A ring of 24 squares around 1/4 of a flux quantum

· · · · A ·
B C D E F ·
G H ○ ○ I J
K L ○ M N O
P Q R S T U
· · V W X ·

A flux f = 1/4 threads the hole ○, and the lettered unit squares are field-free, with Neumann walls. Bound the lowest eigenvalue λ₁ of the continuum magnetic Laplacian.

Bounds, including those on the difference between two levels, are rounded outwards (lower ones down, upper ones up). Gaps and that difference come from the printed bounds.

For an upper bound, let ψ have constant modulus, and let its phase change only across the strips from the hole to the outside: D and E of length 1; GH, IJ, KL and RV of length 2; MNO and MSW of length 3. They cross at right angles in M, and add like resistors, to Σ1/length = 14/3, so λ₁ ≤ (π/2)²/(24×14/3) ≤ 0.0221.

From below, split ψ into its means on the squares and a remainder, which costs at least π². That gives 1/λ₁ ≤ 1/a + 1/π², where a is the lowest level of the squares' graph Laplacian, with the phase π/2 on QR. Less 0.0111, that matrix has these Gaussian pivots:

square | neighbours | diagonal | pivot
A | F | 0.9889 | 0.989
B | C G | 1.9889 | 1.989
C | B D H | 2.9889 | 2.486
D | C E | 1.9889 | 1.587
E | D F | 1.9889 | 1.359
F | A E I | 2.9889 | 1.242
G | B H K | 2.9889 | 2.340
H | C G L | 2.9889 | 1.697
I | F J N | 2.9889 | 2.159
J | I O | 1.9889 | 1.526
K | G L P | 2.9889 | 2.376
L | H K Q | 2.9889 | 1.645
M | N S | 1.9889 | 1.989
N | I M O T | 3.9889 | 2.875
O | J N U | 2.9889 | 1.737
P | K Q | 1.9889 | 1.374
Q | L P R | 2.9889 | 1.064
R | Q S V | 2.9889 | 2.049
S | M R T W | 3.9889 | 2.878
T | N S U X | 3.9889 | 2.981
U | O T | 1.9889 | 0.809
V | R W | 1.9889 | 1.382
W | S V X | 2.9889 | 1.404
X | T W | 1.9889 | 0.0018

All 24 are positive, so a > 0.0111 and λ₁ ≥ 0.0110. On Crouzeix–Raviart triangles of diameter h:

h | edges | Liu's bound | linear Ritz | gap/Ritz | time
1 | 160 | 0.0122 | 0.0151 | 19% | 20 ms
1/2 | 608 | 0.0129 | 0.0142 | 9.2% | 40 ms
1/4 | 2368 | 0.01329 | 0.01376 | 3.4% | 80 ms
1/8 | 9344 | 0.01342 | 0.01362 | 1.5% | 0.3 s

Given Liu's bound on a higher level, Lehmann–Goerisch with quartic elements encloses two.

f | graph bound | given | λ₁ | λ₂ | strips' bound
1/12 | 0.00125 | λ₃ ≥ 0.288 | 0.001530 to 0.001531 | 0.1637 to 0.1638 | π²/4032 ≤ 0.00245
1/6 | 0.00502 | λ₃ ≥ 0.31 | 0.006082 to 0.006084 | 0.1451 to 0.1452 | π²/1008 ≤ 0.00980
1/4 | 0.0110 | λ₃ ≥ 0.336 | 0.01351 to 0.01352 | 0.1232 to 0.1233 | π²/448 ≤ 0.0221
1/3 | 0.0193 | λ₃ ≥ 0.361 | 0.02347 to 0.02348 | 0.1016 to 0.1017 | π²/252 ≤ 0.0392
5/12 | 0.0286 | λ₃ ≥ 0.381 | 0.03470 to 0.03471 | 0.08313 to 0.08314 | 25π²/4032 ≤ 0.0612
1/2 | 0.0342 | λ₃ ≥ 0.388 | 0.04142 to 0.04143 | 0.07391 to 0.07392 | π²/112 ≤ 0.0882

At f = 1/2 they avoid crossing by 0.0324 to 0.0325, and the lower quartic state has these probabilities, in percent and uncertified:

  ·   ·   ·   · 2.1   ·
1.6 0.9 0.1 0.7 2.3   ·
2.3 1.9   ○   ○ 4.2 5.0
3.2 3.4   ○ 6.2 5.9 5.9
4.0 4.6 5.8 6.5 6.6 6.6
  ·   · 6.4 6.8 7.0   ·